Temple and Lehmann bounds for a Coulomb potential with a Gaussian core in the g wave

In the continuum in three dimensions, H = −½∇² + V(r) in atomic units, with V(r) = −1/r + 10e^(−r²). Bound the lowest level E with ℓ = 4, using N-term polynomials in r times r⁵ e^(−0.2r) or in r² times r⁵ e^(−0.0035r²) as reduced radial functions. Errors are relative to the binding energy.

Bounds are rounded outwards (lower ones down, upper ones up), and Temple's parameter ρ is rounded down. Errors and the gap come from the printed numbers; errors marked "under" are worst cases, rounded up.

Temple's bound, E ≥ ⟨H⟩ − σ²/(ρ − ⟨H⟩) with σ² = ⟨H²⟩ − ⟨H⟩², follows from (H − E)(H − ρ) ≥ 0. It needs a ρ above ⟨H⟩ and no higher than the rest of this sector's spectrum. Interval arithmetic shows V ≥ −1/r. That Coulomb potential, a constant plus ½[−b/r] with b = 2, adds ½[−b²/(2n + 10)²] to that constant for n nodes. It therefore has its second level at ½[−(2/12)²] ≈ −0.013889, so take ρ = −0.0139. For reference, node counting gives −0.0199999989 < E < −0.0199999988. The tables give the N-term Ritz upper bound, that state's variance and Temple bound, and Lehmann's lower bound. Brackets give errors from the middle of the node count's interval.

For u = r⁵ e^(−0.2r), Hu/u = 10e^(−r²) − 0.02. ⟨e^(−r²)⟩ ≈ 1.23258×10⁻¹⁰, so ⟨H⟩ ≈ −0.019999998767. The square is 0.0004 − 0.4e^(−r²) + 100e^(−2r²), so ⟨H²⟩ ≈ 0.0004000000000 − 0.0000000000493 + 0.0000000003529 ≈ 0.0004000003036 and σ² ≈ 3.529×10⁻¹⁰. Temple subtracts (3.529×10⁻¹⁰)/0.006100 ≈ 5.785×10⁻⁸.
With u normalized and ru added, the matrices of 1, H and H² are S ≈ [[1, 27.5], [27.5, 825]], H ≈ [[−0.02, −0.55], [−0.55, −16]] and G ≈ [[0.0004, 0.011], [0.011, 0.314444]]. From the unrounded entries, Ritz's equation is λ² + 0.0327272600λ + 0.000254545209 ≈ 0. Lehmann's bound, the best Temple bound in the span, is the root below ρ of det(G − ρH − λ(H − ρS)), here λ² + 0.0227002001λ + 0.0000540030223 ≈ 0.
N | Ritz | its σ² | its Temple bound | Lehmann
1 | −0.01999999876 (under 8×10⁻⁷%) | 3.53×10⁻¹⁰ | −0.020000057 (0.00029%) | −0.020000057 (0.00029%)
2 | −0.01999999876 (under 8×10⁻⁷%) | 3.53×10⁻¹⁰ | −0.020000057 (0.00029%) | −0.020000057 (0.00029%)
3 | −0.01999999876 (under 8×10⁻⁷%) | 3.53×10⁻¹⁰ | −0.020000057 (0.00029%) | −0.020000057 (0.00029%)
At N = 3, the Ritz state's innermost 1% of probability carries over 99% of σ², and its outermost 1% carries under 1%.

For u = r⁵ e^(−0.0035r²), Hu/u = −1/r + 0.0385 − 0.0000245r² + 10e^(−r²). ⟨1/r⟩ = 64√70/(7875√π) ≈ 0.0383622, ⟨r²⟩ = 5500/7 ≈ 785.714 and ⟨e^(−r²)⟩ ≈ 1.35325×10⁻¹², so ⟨H⟩ ≈ −0.0191122. The square is 1/r² − 0.077/r + 0.00148225 + 0.000049r − 0.0000018865r² + 0.00000000060025r⁴ − 20e^(−r²)/r + 0.77e^(−r²) − 0.00049r²e^(−r²) + 100e^(−2r²), so ⟨H²⟩ ≈ 0.001555556 − 0.002953889 + 0.001482250 + 0.001342677 − 0.001482250 + 0.000437938 − 1×10⁻¹¹ + 1×10⁻¹² − 4×10⁻¹⁵ + 3×10⁻¹² ≈ 0.00038228 and σ² ≈ 0.00001700. Temple subtracts 0.00001700/0.005212 ≈ 0.003262.
Adding r²u gives S ≈ [[1, 785.714], [785.714, 729592]], H ≈ [[−0.0191122, −15.0266], [−15.0266, −12978.1]] and G ≈ [[0.000382281, 0.298276], [0.298276, 249.789]]. From the unrounded entries, Ritz's equation is λ² + 0.0294807λ + 0.000198163 ≈ 0. Lehmann's is λ² + 0.0201008λ − 0.0000479849 ≈ 0.
N | Ritz | its σ² | its Temple bound | Lehmann
1 | −0.01911 (4.4%) | 0.0000170 | −0.0224 (12%) | −0.0224 (12%)
2 | −0.01911 (4.4%) | 0.0000170 | −0.0224 (12%) | −0.0223 (12%)
3 | −0.01978 (1.1%) | 8.18×10⁻⁶ | −0.0212 (6.0%) | −0.02073 (3.7%)
4 | −0.01979 (1.0%) | 7.98×10⁻⁶ | −0.0212 (6.0%) | −0.02072 (3.6%)
6 | −0.0199325 (0.34%) | 4.39×10⁻⁶ | −0.02067 (3.4%) | −0.02033 (1.7%)
8 | −0.019972 (0.14%) | 2.59×10⁻⁶ | −0.02040 (2.0%) | −0.02016 (0.80%)
At N = 8 (60 ms), the Ritz state's innermost 1% of probability carries 62% of σ², and its outermost 1% carries 4%.

With ρ = −0.0139, the tables give at best −0.020000057 ≤ E ≤ −0.01999999876, a gap of 0.00029%.